The magnetization curve of a spin-½ Heisenberg strip with four sites and one heptagon per cell

Each cell n ∈ ℤ has spins aₙ, bₙ, cₙ and dₙ of length ½ (ħ = 1), and

H = H₀ − h Sᶻ_total, with H₀ = Σₙ [aₙ·bₙ + bₙ·aₙ₊₁ + aₙ·dₙ + cₙ·aₙ₊₁ + dₙ·cₙ₊₁].

Bound M, the ground state's Sᶻ per cell, for h ≥ 0.

Bounds on energies, M and h are rounded outwards (lower ones down, upper ones up). Widths come from the printed bounds.

Let e(h) be the ground-state energy per cell. At h = 2.25, the translates of

K = a₂·b₂ + b₂·a₃ + a₂·d₂ + c₂·a₃ + d₁·c₂ − 1.25 aᶻ₂ − aᶻ₃ − 2.25 bᶻ₂ − 2.25 cᶻ₂ − 0.75 dᶻ₁ − 1.5 dᶻ₂

add up to H. The lowest sectors of K begin at −3.409 for total Sᶻ = 0 (20 states), −3.687 for 1 (15), −3.662 for 2 (6) and −3.25 for 3 (1). So e(2.25) ≥ −3.687.

Below, L ≤ e comes in the same way from clusters of up to ten spins, with the best added operator that cancels between translates. These are separate certificates, which are not printed, and L(2.25) = −3.567 improves on the bound from K. A matrix-product state with ⟨H₀⟩ ≤ ε and magnetization m (both rounded safely) gives e ≤ U = ε − hm, rounded up. Reversing all spins shows that M ≥ 0 for h > 0. A ground state at h is a trial state at h′, so (h′ − h)M ≤ U(h) − L(h′), and the best h′ on each side gives the last column. A cluster certificate proves M = 2 for h > 2.785.

h | ε | m | U | L | proved M
0 | −1.8178 | 0 | −1.8178 | −1.906 | within ±0.40
0.25 | −1.792 | 0.1806 | −1.8371 | −1.938 | 0 to 0.61
0.5 | −1.6602 | 0.5 | −1.9102 | −2.013 | 0.008 to 0.85
0.75 | −1.4744 | 0.7799 | −2.0593 | −2.14 | 0.24 to 1.01
1 | −1.2994 | 1 | −2.2994 | −2.333 | 0.63 to 1.02
1.25 | −1.2994 | 1 | −2.5494 | −2.572 | 0.86 to 1.02
1.5 | −1.2994 | 1 | −2.7994 | −2.818 | 0.932 to 1.024
1.75 | −1.2994 | 1 | −3.0494 | −3.066 | 0.955 to 1.036
2 | −1.2994 | 1 | −3.2994 | −3.316 | 0.96 to 1.08
2.25 | −1.2994 | 1 | −3.5494 | −3.567 | 0.97 to 1.30
2.5 | −0.2338 | 1.452 | −3.8638 | −3.8736 | 1.18 to 1.60
2.75 | 0.4903 | 1.7263 | −4.257 | −4.26261 | 1.53 to 1.98
3 | 1.25 | 2 | −4.75 | −4.75 | 2

The trial energy −1.2994 − h exceeds L(1) by at most 0.0336 and L(2.25) by at most 0.0176, so 1 − 0.0336/(h − 1) ≤ M ≤ 1 + 0.0176/(2.25 − h) in between. For 1.3125 ≤ h ≤ 1.9375, this keeps M within 0.89 to 1.06, where 1 is 1/2 of saturation. The trial state at h = 1 has, averaged over n, ⟨aᶻₙ⟩ = −0.243, ⟨bᶻₙ⟩ = 0.431, ⟨cᶻₙ⟩ = 0.406, ⟨dᶻₙ⟩ = 0.406, ⟨aₙ·bₙ⟩ = −0.291, ⟨bₙ·aₙ₊₁⟩ = −0.291, ⟨aₙ·dₙ⟩ = −0.421, ⟨cₙ·aₙ₊₁⟩ = −0.421 and ⟨dₙ·cₙ₊₁⟩ = 0.125.

At h = 1.75, the rows 1.25 and 2.25 give (−2.572 + 3.0494)/0.5 ≤ M ≤ (−3.0494 + 3.567)/0.5 (other rows give the narrower interval in the table above). The interval from these two rows depends on the cluster (a run of sites in the order a₁, b₁, c₁, d₁, a₂, …) as follows. The row d₁…a₃ beats the −3.687 of K on the same cluster, because K has only simple weights and no other added operator.

best of up to three clusters of each length, by the sum of both L | L(1.25) | L(2.25) | M(1.75) | width, as a part of saturation | time
d₁…a₃ | −2.832 | −3.664 | 0.43 to 1.23 | 40% | 0.1 s
b₁…d₂ | −2.657 | −3.679 | 0.78 to 1.26 | 24% | 0.2 s
a₁…d₂ | −2.644 | −3.644 | 0.81 to 1.19 | 19% | 0.5 s
a₁…a₃ | −2.596 | −3.57 | 0.90 to 1.05 | 7.5% | 2 s
first table (up to 10 spins) | −2.572 | −3.567 | 0.954 to 1.036 | 4.1% | 11 s

The rounded table can't prove an exactly flat plateau, but it limits how wide one can be. A state of magnetization M has ⟨H₀⟩ ≥ L + hM for every row of the first table. To be a ground state it must lie at or below every trial energy, which is possible only between the fields listed here for chosen values of M.

M | ⟨H₀⟩ ≥ | lowest h | highest h
0 | −1.906 | 0 | (−1.6602 + 1.906)/0.5 ≤ 0.50
1 | −1.316 | (−1.316 + 1.4744)/(1 − 0.7799) ≥ 0.71 | (−0.2338 + 1.316)/(1.452 − 1) ≤ 2.40